Testing a 2-RDM bound against second-order perturbation theory: 6 electrons in 6 orbitals of the molecule CN=C1CS1

The molecule C₃H₅NS (SMILES CN=C1CS1, with its heavy atoms numbered from the left). Bond lengths in Å: N–C3 1.23; C4–S 1.84; C4–H9 1.08. We keep 6 electrons in 6 localized RHF/6-31G orbitals, and freeze the other 40. Filled in the mean field: 1 = σ(C4–H9), 2 = σ(C4–S), 3 = π(N–C3). Empty: 4 = σ*(C4–S), 5 = π*(N–C3), 6 = σ*(C4–H9).

H = Σ h_pq E_pq + ½ Σ (pq|rs)(E_pq E_rs − δ_qr E_ps), where E_pq = a_p†a_q + b_p†b_q, and a and b annihilate up and down electrons. Our bounds are for this finite model, defined by these rounded integrals, with h_pq = h_qp, (pq|rs) = (qp|rs) = (rs|pq) and all others zero. Repulsion integrals under 6 were replaced by their mean field. All energies are in millihartree.
h11 = −2577, h22 = −2344, h33 = −1893, h44 = −1799, h55 = −1589, h66 = −1652, h12 = −111, h13 = 26, h14 = −44, h15 = 34, h16 = −192, h24 = −276, h26 = −37, h35 = 153, h36 = 22, h46 = −39, h56 = −22
(11|11) = 691, (11|22) = 372, (11|33) = 216, (11|44) = 395, (11|55) = 236, (11|66) = 639, (22|22) = 522, (22|33) = 230, (22|44) = 481, (22|55) = 259, (22|66) = 362, (33|33) = 509, (33|44) = 228, (33|55) = 508, (33|66) = 212, (44|44) = 486, (44|55) = 255, (44|66) = 388, (55|55) = 533, (55|66) = 231, (66|66) = 643
(12|12) = 19, (14|14) = 25, (16|16) = 156, (24|24) = 130, (26|26) = 13, (35|35) = 155, (46|46) = 20
(11|12) = 13, (11|13) = 9, (11|15) = −36, (11|16) = 7, (11|24) = 122, (11|26) = 20, (11|35) = −43, (11|36) = −17, (11|56) = −17, (22|12) = 24, (22|14) = 26, (22|15) = −12, (22|16) = 75, (22|24) = 27, (22|26) = 6, (22|35) = −52, (22|36) = −6, (22|46) = 7, (22|56) = −11, (33|15) = 18, (33|16) = 24, (33|24) = 12, (33|35) = 39, (33|36) = 16, (44|12) = 16, (44|14) = 17, (44|15) = −14, (44|16) = 90, (44|24) = 51, (44|35) = −50, (44|36) = −6, (44|56) = −14, (55|13) = −7, (55|15) = 19, (55|16) = 31, (55|24) = 13, (55|35) = 13, (55|36) = 15, (66|12) = 7, (66|13) = 9, (66|15) = −32, (66|16) = −18, (66|24) = 119, (66|26) = 16, (66|35) = −42, (66|36) = −18, (66|56) = −15
(12|14) = 20, (12|16) = 9, (12|24) = 9, (12|26) = 13, (12|46) = 15, (13|16) = −7, (13|35) = 10, (14|26) = 14, (14|46) = 19, (15|24) = −10, (16|24) = 45, (16|26) = −6, (16|35) = −10, (16|46) = −7, (16|56) = −12, (24|26) = 6, (24|56) = −9, (26|46) = 15, (35|56) = 9

To see why a bound on the energy E of the lowest singlet is loose, we weaken the correlation. Let F = Σ ε_p n_p, where ε is the diagonal of the Fock matrix, and replace H by F + λ(H − F). Does the bound get the energy right to second order in λ, and which conditions make it do so? The variational 2-RDM (two-electron reduced density matrix) lower bound, or bootstrap, is a semidefinite program. Its unknowns are the one- and two-body moments (expectation values), and it minimizes ⟨H⟩ under conditions that the true state meets. The moments that it finds, the minimizer, need not be those of any state. They can be taken real, and averaged over spin rotations. We start with the sum rules ⟨N⟩ = 6, ⟨E_pq N⟩ = 6⟨E_pq⟩ and ⟨S²⟩ = 0, and with ⟨O†O⟩ ≥ 0 for every O that removes two electrons (the P condition), adds two (Q) or moves one (G). At each step we try further conditions, shortlist them by their results, and from that list keep the cheapest that gains at least nine tenths as much as the best, as λ → 0 when we aim at weak coupling and otherwise at λ = 1. But if we aim at weak coupling and some get the second order right, we keep the cheapest of those.

For orbital 1, say, α1 = a1†a1, β1 = b1†b1, α1′ = 1 − α1, n1 = E11, m1 = 2 − n1, S1 is its spin, and z1, s1 and d1 project on zero, single and double occupation. A configuration lists the number of electrons in each orbital. The upper bound comes from a trial state, here the lowest singlet eigenvector, at −8733.070. Its main configurations, with their weights rounded down, are 222000 94.5%, 220020 3.1%, 202200 1.2%, 022002 0.72%, 112101 0.17%, 200220 0.04%. Numbers are computed in floating point unless they are called proved. Proved bounds are rounded outwards. Unproved energies and gains can be off by 1 in their last digit, as we round them so that they add up. Working uses the printed numbers, an expectation value given without working uses the unrounded moments, and a 0 may be a small number rounded.

The ε_p = h_pp + Σ_i [2(pp|ii) − (pi|pi)], summed over filled i, are −729, −637, −492, 254, 262 and 605. The mean-field determinant has ⟨H⟩ = −8672.
Second-order perturbation theory lowers the energy by λ² times the sum over excitations of a squared matrix element divided by the rise in F. That is 155²/1508 ≈ 15.93 for 33→55, 130²/1782 ≈ 9.48 for 22→44, 156²/2668 ≈ 9.12 for 11→66, 4(14² − 14·45 + 45²)/2225 ≈ 2.86 for 12→46, 25²/1966 ≈ 0.32 for 11→44, 4·10²/1882 ≈ 0.21 for 12→45, 4·10²/2088 ≈ 0.19 for 13→56, 13²/2484 ≈ 0.07 for 22→66 and 0.08 for the rest, which add up to 38.26.

At λ = 1, ½ and ¼, the lowest singlet's energy less the determinant's, divided by λ², is −61.070, −46.952 and −42.145. The gaps that P, Q and G leave, divided by λ², are 1.733, 1.151 and 0.966. Their limit as λ → 0 comes from another semidefinite program, for the first- and second-order changes in the moments, and is 0.834. It isn't zero, so P, Q and G get even the second-order energy wrong.

Step 1. We aim at weak coupling, and look at λ = ¼, with the lowest eigenvector there as the trial state. We show a few of the moments, rounded, in units of 10⁻⁶. We mostly pick ones that differ a lot from the trial state's, or that a test below depends on.
moment | meaning | trial state | minimizer
m1 | holes in σ(C4–H9) | 629 | 640
z1 | σ(C4–H9) empty | 264 | 290
m1n4 | holes in σ(C4–H9) times electrons in σ*(C4–S) | 138 | 288
m2n4 | holes in σ(C4–S) times electrons in σ*(C4–S) | 1694 | 1808
m3n4 | holes in π(N–C3) times electrons in σ*(C4–S) | 2 | 1749
n4n5 | electrons in σ*(C4–S) times electrons in π*(N–C3) | 9 | 1759
E61² | a pair from σ(C4–H9) to σ*(C4–H9) | −31822 | −33120
Against the trial state, the minimizer changes the terms of H that move no electrons by +0.062. Among the others, it saves most on moving a pair from σ(C4–H9) to σ*(C4–H9) (−0.051), then a pair from σ(C4–S) to σ*(C4–S) (−0.032), then two electrons from σ(C4–H9) and σ(C4–S) to σ*(C4–S) and π*(N–C3) (−0.030).
With K = n4 + n5 + n6 electrons excited, ⟨K(K − 1)⟩/⟨K⟩ would be 1 for double excitations alone. It is 1.00 in the trial state and 2.74 in the minimizer, whose excitations come in larger bunches.

To leading order, a double excitation's probability is the square of its amplitude, the moment that moves two electrons from given filled to given empty spin orbitals. So the sum of those squares, divided by half the number of excited electrons, should be at most 1 to that order. It is 0.999 in the trial state and 1.027 in the minimizer, which gets more amplitude than it pays for in excited electrons.

To find the numbered tests, we scan thousands of simple inequalities at the minimizer, and pick a few that it breaks, favouring short ones with a large estimated gain.

Erdahl's T1 condition is ⟨O†O + OO†⟩ ≥ 0 for any sum O of products of three annihilators. The three-body terms cancel.
(1) This tests the amplitude for moving a pair from σ(C4–H9) to σ(C4–S) with the T1 operators u = a2b2a4 and v = a1b1a4, writing (u,v) for ⟨u†v + vu†⟩.
(u,u) = ⟨α2β2α4 + α2′β2′α4′⟩ = ⟨½ n4 + z2 − ½ m2n4⟩ = ½(954) + 422 − ½(1808) = −5, which is already impossible
(v,v) = ⟨α1β1α4 + α1′β1′α4′⟩ = ⟨½ n4 + z1 − ½ m1n4⟩ = ½(954) + 290 − ½(288) = 623
(u,v) = ⟨a2†b2†b1a1⟩ = ⟨½ E21²⟩ = ½(177) = 88.5
For O = 10u − v, (O,O) = 100(−5) + 623 − 20(88.5) = −1647, which is impossible. The trial state gives 238.

(2) An odd number of electrons in σ*(C4–H9) leaves a net spin. With Y = n6 − 1 and T = 2 S1 + S6, Y + 2Tz is odd, so its square is at least 1, and averaging over rotations gives 3Y² + 4T² ≥ 3.
⟨Y²⟩ = ⟨1 − n6 + 2 d6⟩ = 1000000 − 638 + 2(277) = 999916
⟨T²⟩ = ⟨3 s1 + ¾ s6 + 4 S1·S6⟩ = 3(59) + ¾(84) + 4(−51) = 36
⟨3Y² + 4T² − 3⟩ = 3(999916) + 4(36) − 3000000 = −108, which is impossible. The trial state gives 264. Mixing in 108/372 ≈ 29% of the trial state would repair it, so alone it can close at most that much of the gap.

T2 is like T1, but for products of a creator followed by two annihilators. T2′ extends T2 by letting each of its two squares add its own single annihilators, on any of the same orbitals, to O. Braces limit O to some orbitals. Three sets in braces give the orbitals for each of O's three factors. Doublet or quartet limits O to that spin.
A condition's cost is its number of Lagrange multipliers: one for an equation or inequality, and r(r + 1)/2 for each spin block with r rows, which makes 2034 for P, Q and G.
Several candidates are chosen in advance, with each factor on all the filled or all the empty orbitals. They include two blocks of T2′ that we already expect, together, to get the second order right. To search for good orbitals for another condition, we estimate the gains of many choices at the λ that we look at, solve with up to three of the most promising, and list the best at that λ. Other candidates may just take the orbitals of a numbered test. In all we solve with 19 conditions, and list 13.
condition | cost | gap/λ² at 1 | at ½ | at ¼ | as λ → 0
(2) alone | 1 | 1.733 | 1.134 | 0.943 | 0.814
T1 on {4}{1,2}{1,2} | 11 | 1.687 | 1.078 | 0.885 | 0.755
quartet T1 | 210 | 1.607 | 1.004 | 0.823 | 0.712
T2′ on {3,4}†{1,3}{2,5} | 387 | 1.712 | 1.049 | 0.844 | 0.712
T1 on {1,2,3}{4,5,6}{4,5,6} | 423 | 0.988 | 0.378 | 0.256 | 0.209
T2 on {1,2,3}†{4,5,6}{4,5,6} | 423 | 1.733 | 1.151 | 0.966 | 0.834
T2 on {1,2,6} | 423 | 1.584 | 1.033 | 0.864 | 0.751
T2′ on {1,2,3}†{4,5,6}{4,5,6} | 825 | 1.094 | 0.395 | 0.189 | 0.068
T2′ on {4,5,6}†{1,2,3}{1,2,3} | 825 | 1.136 | 0.468 | 0.271 | 0.149
T1 on {1,2,4,5,6} | 875 | 0.480 | 0.160 | 0.088 | 0.060
T2′ on {1,2,3}†{4,5,6}{4,5,6} plus T2′ on {4,5,6}†{1,2,3}{1,2,3} | 1650 | 0.963 | 0.327 | 0.134 | 0.000
T2 on {1,2,3}†{1,2,3}{4,5,6} | 1863 | 0.919 | 0.330 | 0.225 | 0.184
doublet T1 | 2485 | 0.290 | 0.074 | 0.032 | 0.025
The cheapest that gets the second order right, to these digits, is T2′ on {1,2,3}†{4,5,6}{4,5,6} plus T2′ on {4,5,6}†{1,2,3}{1,2,3}. We keep T2′ on {1,2,3}†{4,5,6}{4,5,6} plus T2′ on {4,5,6}†{1,2,3}{1,2,3}.

Step 2. We aim at full strength, and look at λ = 1. The unit is now 10⁻⁴.
moment | meaning | trial state | minimizer
d4 | σ*(C4–S) doubly occupied | 128 | 140
m2n5 | holes in σ(C4–S) times electrons in π*(N–C3) | 19 | 559
n4n5 | electrons in σ*(C4–S) times electrons in π*(N–C3) | 19 | 557
S1·S4 | spin correlation of σ(C4–H9) and σ*(C4–S) | 4 | 9
E42² | a pair from σ(C4–S) to σ*(C4–S) | −2225 | −2262
Against the trial state, the minimizer changes the terms of H that move no electrons by +1.63. Among the others, it saves most on moving a pair from σ(C4–S) to σ*(C4–S) (−0.47), then two electrons from σ(C4–H9) and σ(C4–S) to σ*(C4–S) and σ*(C4–H9) (−0.42), then a pair from σ(C4–H9) to σ*(C4–H9) (−0.32).
⟨K(K − 1)⟩/⟨K⟩ is 2.45, against 1.06 in the trial state.

(3) W = S2·S4 − 2 S1·S4 vanishes unless σ*(C4–S) has an unpaired electron. If only orbital 2 has one too, W ≥ −¾, and if only 1 has, W ≥ −½. If both have, W is −¼ in the quartet and ¼ ± ½√7 in the doublets. So, rounding down, W ≥ −(9/8) s4.
⟨(9/8) s4 + S2·S4 − 2 S1·S4⟩ = (9/8)(14) + (−10) − 2(9) = −12.25, which is impossible. The trial state gives 5. So alone it can close at most 12.25/17.25 ≈ 71% of the gap.

(4) The spin of σ*(C4–S) can't pair fully with σ(C4–S) and σ*(C4–H9) at once. They have spin j ≤ 1, and its product with a spin ½ is at least −(j + 1)/2. So S4·(S2 + S6) ≥ −s4.
⟨s4 + S2·S4 + S4·S6⟩ = 14 + (−10) + (−8) = −4, which is impossible. The trial state gives 0.7. So alone it can close at most 4/4.7 ≈ 85% of the gap.

We can ask that a few orbitals have a positive reduced density matrix, with only the electron numbers and spins that the other orbitals can complete. Its higher moments are new unknowns, shared with any other condition on those orbitals.
We solve with 10 conditions, and list 7.
condition | cost | gap/λ² at 1 | at ½ | at ¼ | as λ → 0
(3) alone | 1 | 0.950 | 0.324 | 0.133 | 0.000
(4) alone | 1 | 0.956 | 0.325 | 0.133 | 0.000
T1 on {1,2,3}{1,2,3}{4,5,6} | 423 | 0.718 | 0.183 | 0.067 | 0.000
doublet T1 on {4,5,6}{1,3,4,6}{1,3,5,6} | 741 | 0.596 | 0.186 | 0.076 | 0.000
density matrix of {1,2,4,6} | 860 | 0.479 | 0.141 | 0.050 | 0.000
T2 on {2,3,5,6}†{3,5}{2,3,5,6} | 1386 | 0.786 | 0.253 | 0.104 | 0.000
T2 on {4,5,6}†{1,2,3}{4,5,6} | 1863 | 0.762 | 0.212 | 0.079 | 0.000
We keep the density matrix of {1,2,4,6}.

Step 3. We aim at full strength, and look at λ = 1.
moment | meaning | trial state | minimizer
m2m3 | holes in σ(C4–S) times holes in π(N–C3) | 18 | 552
m2n4 | holes in σ(C4–S) times electrons in σ*(C4–S) | 525 | 539
m2n5 | holes in σ(C4–S) times electrons in π*(N–C3) | 19 | 552
E42² | a pair from σ(C4–S) to σ*(C4–S) | −2225 | −2248
E53² | a pair from π(N–C3) to π*(N–C3) | −3551 | −3555
Against the trial state, the minimizer changes the terms of H that move no electrons by +0.76. Among the others, it saves most on moving a pair from σ(C4–S) to σ*(C4–S) (−0.29), then two electrons from σ(C4–H9) and σ(C4–S) to σ*(C4–S) and σ*(C4–H9) (−0.22), then two electrons from σ(C4–H9) and σ(C4–S) to σ*(C4–S) and π*(N–C3) (−0.21).
⟨K(K − 1)⟩/⟨K⟩ is 2.29, against 1.06 in the trial state.

(5) An odd number of electrons in σ(C4–S), π(N–C3) and σ*(C4–S) leaves a net spin. With Y = m2 − m3 − n4 + 1 and T = S2 + S3 + S4, Y + 2Tz is odd, so 3Y² + 4T² ≥ 3.
⟨Y²⟩ = ⟨1 + 3 m2 − m3 − n4 + 2 z2 + 2 z3 + 2 d4 − 2 m2m3 − 2 m2n4 + 2 m3n4⟩ = 10000 + 3(282) − 662 − 286 + 2(130) + 2(329) + 2(132) − 2(552) − 2(539) + 2(514) = 9926
⟨T²⟩ = ⟨¾ s2 + ¾ s3 + ¾ s4 + 2 S2·S3 + 2 S2·S4 + 2 S3·S4⟩ = ¾(23) + ¾(4) + ¾(23) + 2(1) + 2(−10) + 2(−1) = 17.5
⟨3Y² + 4T² − 3⟩ = 3(9926) + 4(17.5) − 30000 = −152, which is impossible. The trial state gives 67.

(6) This tests the amplitude for moving a pair from π(N–C3) to π*(N–C3) with the T1 operators u = a2a5b5 and v = a2a3b3.
(u,u) = ⟨α2α5β5 + α2′α5′β5′⟩ = ⟨½ m2 + d5 − ½ m2n5⟩ = ½(282) + 328 − ½(552) = 193
(v,v) = ⟨α2α3β3 + α2′α3′β3′⟩ = ⟨1 − ½ m2 − m3 + z3 + ½ m2m3⟩ = 10000 − ½(282) − 662 + 329 + ½(552) = 9802
(u,v) = ⟨a5†b5†b3a3⟩ = ⟨½ E53²⟩ = ½(−3555) = −1777.5
For O = 5u + v, (O,O) = 25(193) + 9802 + 10(−1777.5) = −3148, which is impossible. The trial state gives 3133.

condition | cost | gap/λ² at 1 | at ½ | at ¼ | as λ → 0
(6) with any coefficients | 3 | 0.425 | 0.127 | 0.045 | 0.000
(5) for every choice of orbitals | 60 | 0.475 | 0.131 | 0.044 | 0.000
T2 on {2,3,5}†{3,5}{2,3,5} | 345 | 0.373 | 0.098 | 0.033 | 0.000
T1 on {1,2,3}{1,2,3}{4,5,6} | 423 | 0.448 | 0.118 | 0.040 | 0.000
quartet T2 on {3,5}†{1,3,4,5,6}{2,3,4,5,6} | 465 | 0.369 | 0.081 | 0.023 | 0.000
T2 on {1,2,3}†{1,2,3}{4,5,6} | 1863 | 0.460 | 0.121 | 0.041 | 0.000
T2 on {4,5,6}†{1,2,3}{4,5,6} | 1863 | 0.466 | 0.124 | 0.040 | 0.000
all of T1 | 2695 | 0.206 | 0.041 | 0.008 | 0.000
We keep all of T1.

Step 4. We aim at full strength, and look at λ = 1. The unit is now 10⁻⁵.
moment | meaning | trial state | minimizer
m2m3 | holes in σ(C4–S) times holes in π(N–C3) | 183 | 2686
m2n5 | holes in σ(C4–S) times electrons in π*(N–C3) | 193 | 2684
m3n4 | holes in π(N–C3) times electrons in σ*(C4–S) | 185 | 2644
E42² | a pair from σ(C4–S) to σ*(C4–S) | −22253 | −22382
E61E42 | electrons from σ(C4–H9) to σ*(C4–H9) and from σ(C4–S) to σ*(C4–S) | −7092 | −7305
Against the trial state, the minimizer changes the terms of H that move no electrons by +0.401. Among the others, it saves most on moving two electrons from σ(C4–H9) and σ(C4–S) to σ*(C4–S) and σ*(C4–H9) (−0.169), then a pair from σ(C4–S) to σ*(C4–S) (−0.168), then a pair from σ(C4–H9) to σ*(C4–H9) (−0.109).
⟨K(K − 1)⟩/⟨K⟩ is 1.59, against 1.06 in the trial state.

We solve with 6 conditions, and list 5.
condition | cost | gap/λ² at 1 | at ½ | at ¼ | as λ → 0
T2 on {2,3,5}†{3,5}{2,3,5} | 345 | 0.161 | 0.029 | 0.007 | 0.000
T1 on {1,2,3}{4,5,6}{4,5,6} | 423 | 0.206 | 0.041 | 0.008 | 0.000
T1 on {1,2,3}{1,2,3}{4,5,6} | 423 | 0.206 | 0.041 | 0.008 | 0.000
density matrix of {2,3,5,6} | 860 | 0.133 | 0.021 | 0.005 | 0.000
T2 on {4,5,6}†{1,2,3}{4,5,6} | 1863 | 0.206 | 0.041 | 0.008 | 0.000
We keep the density matrix of {2,3,5,6}.

At λ = 1 the gap is now 0.133, and the error in the second-order energy has gone from 0.834 to 0.000. Leaving out each addition in turn would lose 0.023, 0.008, 0.129 and 0.073 at λ = 1. For comparison, P, Q and G would leave 0.285 with all of T1 at a cost of 2695, or 0.014 with all of T2′ at a cost of 30201.

For the conditions that we kept, the Lagrange multipliers write H as a constant plus terms with nonnegative expectation values (a sum-of-squares certificate, too long to print). Rounding them and the trial state, checking in exact arithmetic and rounding the result outwards proves −8733.204 ≤ E ≤ −8733.070.
Evaluating the certificate in the trial state shows where the remaining gap is, rounded so as to add up: 0.004 in P, 0.003 in Q, 0.087 in G, 0.016 in T2′ on {1,2,3}†{4,5,6}{4,5,6} plus T2′ on {4,5,6}†{1,2,3}{1,2,3}, 0.004 in the density matrix of {1,2,4,6}, 0.015 in all of T1 and 0.004 in the density matrix of {2,3,5,6}.